Weighted clusters for the spin-1/2 Heisenberg model on the anisotropic kagome lattice, J = (0.5, 1)

Spins 1/2 sit on the infinite anisotropic kagome lattice. Its 2D cell has three sites (A, B1, B2), and B1(0,1) is B1 shifted by (0,1) cells. Each cell's six bonds form two symmetry classes:
class 1, J₁ = 0.5: A–B1, A–B1(0,1), A–B2, A–B2(−1,1) (making a connected net)
class 2, J₂ = 1: B1–B2, B1–B2(−1,0) (making chains)
H = Σ J Sᵢ·Sⱼ counts each bond once, with ħ = 1. Bound the ground-state energy per site, e.

Bounds are rounded outwards (lower ones down, upper ones up). Gaps and percentages come from the printed numbers.

Let c₁, c₂ be the means of ⟨S·S⟩ over each class. Then e = (2/3)c₁ + (2/3)c₂. Adding angular momenta shows 2c₂ ≥ −1 on a two-arm star (B1, B2, B2(−1,0)) and 2c₁ + c₂ ≥ −3/4 on a triangle (A, B1, B2). Multiplying by 1/6 and 1/3 and summing gives e ≥ −0.4167.

Any state bounds e from above. These repeat a unit along the given cell vectors, perhaps with commuting or disjoint gates on top, so that interval arithmetic can evaluate them on the infinite lattice.
optimized unit | repeated by | e ≤
three unentangled spins | (1,0) (0,1) | −0.1875 + 10⁻⁶
three spins with 6 commuting gates exp(−iθSᶻSᶻ), one a bond, in local axes | (1,0) (0,1) | −0.2913
one 12-site cluster | (2,2) (1,−1) | −0.3018
one 12-site cluster joined by three 4-site gates | (2,−2) (1,1) | −0.3177

For Anderson's cluster bound, spread one cell's total couplings, 2 for c₁ and 2 for c₂, over the matching terms in a cluster, to make an operator W. Averaged over its symmetry copies, ⟨W⟩ = 3e in the ground state, so e ≥ λ/3 for its lowest eigenvalue λ. The weights can be tuned, and other terms added with weights that cancel over equivalent places, since neither changes that average. These are six of 50 clusters tried with tuned weights, each the best trade-off of bound and simplicity in its size range, except V, picked as a weaker contrast:
I, B1 with its four neighbours: B1, A, A(0,−1), B2, B2(−1,0)
II, a triangle with four of its six neighbours: A, B1, B2, A(0,−1), A(1,−1), B1(1,0), B2(−1,0)
III, a triangle with four of its six neighbours and four further sites: A, B1, B2, A(0,−1), A(1,−1), B1(1,0), B2(−1,0), A(1,0), A(−1,0), B1(−1,0), B2(1,0)
IV, a class-2 bond with its five neighbours and six further sites: B1, B2, A, A(0,−1), A(1,−1), B1(1,0), B2(−1,0), A(1,0), A(−1,0), B1(−1,0), B2(1,0), B1(0,−1), B2(1,−1)
V, A with its four neighbours and eight further sites: A, B1, B2, B1(0,1), B2(−1,1), B1(1,0), B2(−1,0), B2(0,1), B1(−1,1), A(0,1), A(0,−1), A(1,−1), A(−1,1)
VI, a triangle with four of its six neighbours and seven further sites: A, B1, B2, A(0,−1), A(1,−1), B2(0,−1), B1(1,−1), A(1,−2), B1(1,0), B2(−1,0), A(1,0), A(−1,0), B1(−1,0), B2(1,0)

The table has certified lower bounds on e, with the number of free weights in brackets. The gap is from a row's best bound to the best trial state's energy, relative to that energy's magnitude, 0.3177.
cluster | sites | bonds by class | equal weights | tuned weights | added pair terms | added four-site terms | gap | seconds
I | 5 | 4+2 | −0.4069 | −0.3642 (1) | none free | none free | 15% | <0.1
II | 7 | 6+3 | −0.3826 | −0.3604 (3) | −0.3593 (4) | −0.3586 (10) | 13% | <0.1
III | 11 | 10+5 | −0.3614 | −0.3404 (6) | −0.3400 (16) | not run | 7.0% | 0.4
IV | 13 | 12+5 | −0.4287 | −0.3403 (7) | −0.3400 (19) | not run | 7.0% | 3
V | 13 | 12+6 | −0.3821 | −0.3598 (3) | −0.3589 (6) | not run | 13% | 0.8
VI | 14 | 14+6 | −0.3973 | −0.3403 (9) | −0.3400 (25) | not run | 7.0% | 5
On III, tuned weights close 48% of the gap from −0.3614 and added pair terms 0.92%. The 11 sites of III beat the 13 of V by 0.0189.

Number the sites of III from 1 to 11. Each row's terms share its weight evenly.
for | terms | equal weight | mean in a ground state of that W | tuned weight
c₁ | 1–2, 1–3 | 0.4 | −0.106 | 0.64
c₁ | 2–4, 3–5 | 0.4 | −0.347 | 0.51
c₁ | 4–7, 5–6 | 0.4 | 0.067 | 0.44
c₁ | 6–8, 7–9 | 0.4 | 0.093 | 0.27
c₁ | 8–11, 9–10 | 0.4 | −0.203 | 0.14
c₂ | 2–3 | 0.4 | −0.359 | 0.65
c₂ | 2–7, 3–6 | 0.8 | −0.309 | 0.99
c₂ | 6–11, 7–10 | 0.8 | −0.618 | 0.36
Equal weights let c₁ be −0.347 on 2–4 but 0.093 on the equivalent 6–8. Tuning gives these two terms the weights 0.26 and 0.14, and both means become −0.103 in a mixture of the tuned W's lowest states. For total Sᶻ = 1/2, 3/2, 5/2, 7/2, 9/2, W's lowest levels are −1.0214, −1.0198, −1.0114, −0.8530, −0.2749, and no other sector goes below the least of them. With these rounded weights, interval Cholesky factorization proves W ≥ −1.0214, so e ≥ −0.3405. The table's −0.3404 comes from a separate certificate, with the weights tuned to seven decimals.

That optimum still tells apart operators that the lattice makes equivalent. Added terms equalize the set below, the best of up to four tried, using two of the ten further free weights.
added terms | mean beforehand | weight
S·S on 1–10, 1–11 | −0.022 | −0.0061
S·S on 2–8, 3–9 | 0.006 | −0.0049
S·S on 4–6, 5–7 | 0.076 | 0.011
The eight earlier weights are now 0.6318, 0.5192, 0.4383, 0.2692, 0.1415, 0.6503, 0.995, 0.3547. With this rounding, W ≥ −1.0203, so e ≥ −0.3401, a gain of 0.0004. The table's −0.3400 comes from a separate certificate, with all 16 free weights tuned to seven decimals.

The best lower bound is the table's entry for III with added pair terms, whose certificate isn't printed. So −0.3400 ≤ e ≤ −0.3177, which is 0.1302 to 0.1525 below the unentangled state's −0.1875. Diagonalizing 18 sites with periods (2,1) (2,−2) gives an uncertified −0.3294.
uncertified mean | optimum of cluster III | best trial state | difference × coefficient in e
c₁ | −0.1021 | −0.0862 | 0.0106
c₂ | −0.4078 | −0.3905 | 0.0115
The last column adds up to 0.0221, which differs from cluster III's gap of 0.0223 owing to rounding.

Retuning cluster IV, without added terms, at other values of J₁ gives these bounds, beside its uncertified means:
J₁ | e ≥ | c₁ | c₂
−0.1 | −0.3123 | 0.01 | −0.47
0.1 | −0.3124 | −0.01 | −0.47
0.3 | −0.3207 | −0.05 | −0.45
0.7 | −0.3804 | −0.20 | −0.29
0.9 | −0.4462 | −0.28 | −0.16
1.3 | −0.6150 | −0.35 | −0.02
Used as a trial state at another J₁, the original ground state has energy e + ((4/3)c₁)(J₁ − 0.5), which can't be below that row's bound. Since e ≤ −0.3177, J₁ = 0.7 gives c₁ ≥ (−0.3804 + 0.3177)/(4/15) ≥ −0.236 and J₁ = 0.1 gives c₁ ≤ (−0.3124 + 0.3177)/(−8/15) ≤ −0.009.